Bose–Hubbard model on the dice lattice at filling 1/3

Each site of the infinite dice lattice (a triangular array of A sites, with a B site in every triangle joined to its corners) holds any number of bosons, n = b†b. An A site (1/3 of all) has 6 neighbours, and a B site has 3 neighbours.
H = −Σ_⟨ij⟩ K_ij + Σ u_i, with K_ij = b_i†b_j + h.c. and u = 6n(n − 1).
Bound e, the lowest energy per site at mean density ⟨n⟩ = 1/3.

Bounds and percentage ranges are rounded outwards (lower ends down, upper ends up). Gaps and other percentages come from the printed numbers.

Anderson's bound writes H as a sum of overlapping cluster Hamiltonians h, each at least its lowest level. A chemical potential handles the density: replacing u by v = u + 4.24n shifts e by 106/75. Each h conserves N = Σ n, so small N can be diagonalized (levels at or near the minimum are rounded down, to certified floors). For the tail of large N, h is bounded by a sum of one-site floors, since ±K_ij ≤ n_i + n_j.
A bond, from A to B, has h = −K₁₂ + (1/6)v₁ + (1/3)v₂. On |0, 2⟩, |1, 1⟩, |2, 0⟩ it is [512/75, −√2, 0; −√2, 2.12, −√2; 0, −√2, 256/75]. For N = 0…2 the lowest levels are 0, −0.0006, 0.963. For whole n the floor is n² − (97/75)n ≥ 0.6n − 67/75 on A and 2n² − (119/75)n ≥ 0.6n − 14/75 on B, so h ≥ 0.6N − 1.08, which is at least 0.12 from N = 2 on. So e ≥ −106/75 + 2 × (−0.0006) ≥ −1.415.

For the star of bonds around an A site, let h be u + 2.12n at the centre, plus the mean of 2u + 4.24n − 6K over its 6 neighbours. For N = 0…5 the lowest levels are 0, −1.136, −1.5319, −1.53, −1.196, −0.523, and none is below 0.559 from there to N = 8. For whole n the floor is 6n² − 9.88n ≥ 3n − 6.88 on the centre and 2n² − (172/75)n ≥ 3n − 247/75 on each of 6 tips, so h ≥ 3N − 26.64, which is at least 0.36 from N = 9 on. The stars add up to H with u replaced by u + 2.12n, so e ≥ −53/75 + 1/3 × (−1.5319) ≥ −1.218.

Trial states bound e from above. The best Gutzwiller product of one-site states that was found has probabilities P(0), P(1), … ≈ 0.590, 0.389, 0.021, <0.001, … with |⟨b⟩| = 0.61 on A, and 0.722, 0.272, 0.006, <0.001, … with |⟨b⟩| = 0.50 on B. From its unrounded amplitudes, on-site energy 0.1363 and hopping −1.2247 give e ≤ −1.088. Products of clusters of 2 and 1 sites, holding 1/6 of the bonds, give −1.093. Those of 4 sites, holding 5/12 of the bonds, give −1.101.

In the table, a cluster's bonds first have equal weights within a class, each with its share of its ends. Then each u, n and bond gets its own weight. The chemical potential is optimized for every entry. Sectors up to the listed N (lower for a row's smaller clusters) are certified one by one, on symmetric states, which hold the lowest level by Perron–Frobenius. A double star is a bond and every bond that touches it. 'With all neighbours' adds every adjacent site, and all bonds among them. Gaps from the reweighted bounds to −1.101 are relative to T = 1.23, the size of the hopping energy in the cluster product.
clusters | sites | N ≤ | states in the largest sector | e ≥ (equal) | e ≥ (reweighted) | gap | seconds
bonds | 2 | 24 | 25 | −1.415 | −1.415 | 26% | 0.06
4-rings | 4 | 5 | 20 | −1.259 | −1.259 | 13% | 0.03
two 4-rings on one bond | 6 | 7 | 416 | −1.230 | −1.224 | 10% | 0.2
stars | 7, 4 | 8 | 64 | −1.232 | −1.218 | 9.5% | 0.1
double stars | 9 | 12 | 4122 | −1.204 | −1.193 | 7.5% | 1
bonds with all neighbours | 9 | 12 | 20529 | −1.203 | −1.191 | 7.3% | 4

Once averaged over the lattice's symmetries, a state has the same ⟨n⟩, ⟨u⟩ and ⟨K⟩ throughout each class, and reweighting exploits that. The optimum of the equally weighted bonds with all neighbours has these uncertified averages:
part | averages | its best share of the class's u or K
α: 1 A site of degree 6 | ⟨n⟩ = 0.44, ⟨u⟩ = 0.18 | 0.85
β: 1 B site of degree 3 | ⟨n⟩ = 0.28, ⟨u⟩ = 0.05 | 0.34
γ: 3 B sites of degree 1 | ⟨n⟩ = 0.25, ⟨u⟩ = 0.04 | 0.32
δ: 2 B sites of degree 2 | ⟨n⟩ = 0.28, ⟨u⟩ = 0.04 | 0.34
ε: 2 A sites of degree 2 | ⟨n⟩ = 0.48, ⟨u⟩ = 0.15 | 0.15
1 bond α–β | ⟨K⟩ = 0.61 | 0.20
3 bonds α–γ | ⟨K⟩ = 0.63 | 0.33
2 bonds α–δ | ⟨K⟩ = 0.62 | 0.28
2 bonds β–ε | ⟨K⟩ = 0.66 | 0.13
2 bonds δ–ε | ⟨K⟩ = 0.69 | 0.06
After reweighting, ⟨u⟩ = 0.19 on A sites, ⟨u⟩ = 0.05 on B sites and ⟨K⟩ = 0.64 on bonds. Leaving the weights of n, of u or of the bonds unoptimized gives −1.195, −1.196 or −1.201. With all weights free, also making equivalent sites agree on every P(n) up to n = 4 adds nothing visible. At the reweighted optimum (−1.191) the 9-site cluster has N = 3. Thus −1.191 ≤ e ≤ −1.101, and the Gutzwiller bound is too high by 1.0% to 8.4% of T.

With the hopping scaled by s, using reweighted double stars:
s | e ≥ | Gutzwiller e ≤ | its largest |⟨b⟩|
1/4 | −0.274 | −0.238 | 0.53
1/2 | −0.567 | −0.503 | 0.57
3/4 | −0.875 | −0.788 | 0.59
5/4 | −1.518 | −1.399 | 0.63
3/2 | −1.848 | −1.718 | 0.64
2 | −2.520 (limited by the tail) | −2.373 | 0.65
As e is concave in s, the true hopping energy at s = 1 is at least (−2.52 + 1.101)/1 = −1.419 and at most (−1.101 + 0.274)/0.75 < −1.102.